Consistent marginals for the spin-(½, 1) Ising–Heisenberg bond-alternating chain with off-diagonal exchange

Each cell n ∈ ℤ has spins aₙ and bₙ of lengths ½ and 1 (ħ = 1), and

H = Σₙ [aₙ·bₙ + 0.5 bᶻₙaᶻₙ₊₁ + aᶻₙbˣₙ + aˣₙbᶻₙ].

Bound the ground-state energy per cell, e, by requiring a cluster's density matrix to look translation invariant.

Gaps and percentages come from the printed, rounded numbers, unless stated otherwise.

On the consecutive sites b₁, a₂, b₂, sharing each term equally among its copies gives

K = a₂·b₂ + (1/2) bᶻ₁aᶻ₂ + aᶻ₂bˣ₂ + aˣ₂bᶻ₂,

whose translates add up to H. The lowest of the 18 levels of K is −1.2794. So e ≥ −1.2794 (bounds are verified and rounded outwards). Averaged over translations, the true state has the same reduced density matrix (marginal) on b₁ and b₂, and minimizing ⟨K⟩ under that condition raises the bound to −1.2386. To see what matters, each row below requires one more operator to have the same mean on all its copies in the cluster. Each was picked for its gain and simplicity, from up to 13 tried at that step. Any last rows that gained almost nothing are left out.

operator | copies' means in the previous optimal density matrix | e ≥ | part of the full gain so far
(bᶻₙ)² | 1.00, 0.74 | −1.2395 | 98%
(bˣₙ)² | 0.612, 0.667 | −1.2386 | 100%

The multipliers of these conditions add terms that cancel between translates. Rounded, they give the certificate

K′ = a₂·b₂ + 0.5 bᶻ₁aᶻ₂ + aᶻ₂bˣ₂ + aˣ₂bᶻ₂ + 0.15 (bᶻ₁)² − 0.15 (bᶻ₂)² − 0.04 (bˣ₁)² + 0.04 (bˣ₂)².

The lowest of the 18 levels of K′ is −1.23934. The lowest is a root of 2000λ³ + 680λ² − 2443λ − 265. So e ≥ −1.2394. The last row's −1.2386 uses the multipliers before rounding, in a separate certificate.

On b₁…b₃, equal shares give −1.25790, and equal marginals on b₁a₂b₂ and b₂a₃b₃ give −1.23568.

operator | copies' means in the previous optimal density matrix | e ≥ | part of the full gain so far | lost if only this row is dropped (from unrounded values)
(bᶻₙ)² | 1.00, 0.79, 0.73 | −1.23756 | 92% | 10%
(bˣₙ)² | 0.611, 0.658, 0.665 | −1.23708 | 94% | 0.7%
bᶻₙbᶻₙ₊₁ | 0.600, 0.579 | −1.23656 | 96% | 2%

Rounded, the multipliers of these conditions give

K″ = 0.5 a₂·b₂ + 0.5 a₃·b₃ + 0.25 bᶻ₁aᶻ₂ + 0.25 bᶻ₂aᶻ₃ + 0.5 (aᶻ₂bˣ₂ + aˣ₂bᶻ₂) + 0.5 (aᶻ₃bˣ₃ + aˣ₃bᶻ₃) + 0.035 (bᶻ₁)² − 0.035 (bᶻ₃)² − 0.01 (bˣ₁)² + 0.005 (bˣ₂)² + 0.005 (bˣ₃)² + 0.055 bᶻ₁bᶻ₂ − 0.055 bᶻ₂bᶻ₃.

The lowest of the 108 levels of K″ is −1.236905. So e ≥ −1.23691. The last row's −1.23656 uses the multipliers before rounding, and the full −1.23568 uses all the conditions, in separate certificates.

Matrix-product states of bond dimension χ give e ≤ −1.235236 (χ = 2) and −1.235277 (χ = 4 to 32). The best product state found has −1.140388, so the correlation energy is about 0.094889. The table's three lower bounds impose no condition, equal means for the terms of H, and equal marginals. The gap from the third to −1.235277 is given relative to the correlation energy.

best cluster tried of each length | states | no condition | terms of H | marginals | gap | time
b₁a₂b₂ | 18 | −1.2794 | −1.2794 | −1.2386 | 3.5% | 0.01 s
a₁…b₂ | 36 | −1.247 | −1.2447 | −1.2383 | 3.2% | 0.01 s
b₁…b₃ | 108 | −1.25790 | −1.2447 | −1.23568 | 0.42% | 0.1 s
a₁…b₃ | 216 | −1.2425 | −1.2398 | −1.235328 | 0.054% | 0.8 s

Hence −1.235328 ≤ e ≤ −1.235277. The lower bound comes from the marginals on a₁…b₃, by a separate certificate that is not printed. On a₁…b₃, operators outside H close 99% of the gap left at −1.2398.

uncertified mean | optimum on 3 spins | on 6 | trial state
aₙ·bₙ | −0.814 | −0.811 | −0.811
bᶻₙaᶻₙ₊₁ | −0.282 | −0.278 | −0.277
aᶻₙbˣₙ + aˣₙbᶻₙ | −0.284 | −0.286 | −0.286
(bᶻₙ)² | 0.776 | 0.783 | 0.783
(bˣₙ)² | 0.657 | 0.656 | 0.656

With coefficient g on O = aᶻₙbˣₙ + aˣₙbᶻₙ, equal marginals within b₁…b₃ and freshly optimized trial states with χ ≤ 16 give:

g | e ≥ | e ≤ | product state | gap | ⟨O⟩ at the optimum | in the trial state
0.25 | −1.09744 | −1.09728 | −0.80178 | 0.054% | −0.077 | −0.076
0.5 | −1.12595 | −1.12566 | −0.90451 | 0.13% | −0.151 | −0.150
1 | −1.23568 | −1.235277 | −1.140388 | 0.42% | −0.286 | −0.286
1.5 | −1.40872 | −1.40860 | −1.38535 | 0.52% | −0.403 | −0.403
2 | −1.634179 | −1.634172 | −1.632782 | 0.50% | −0.494 | −0.494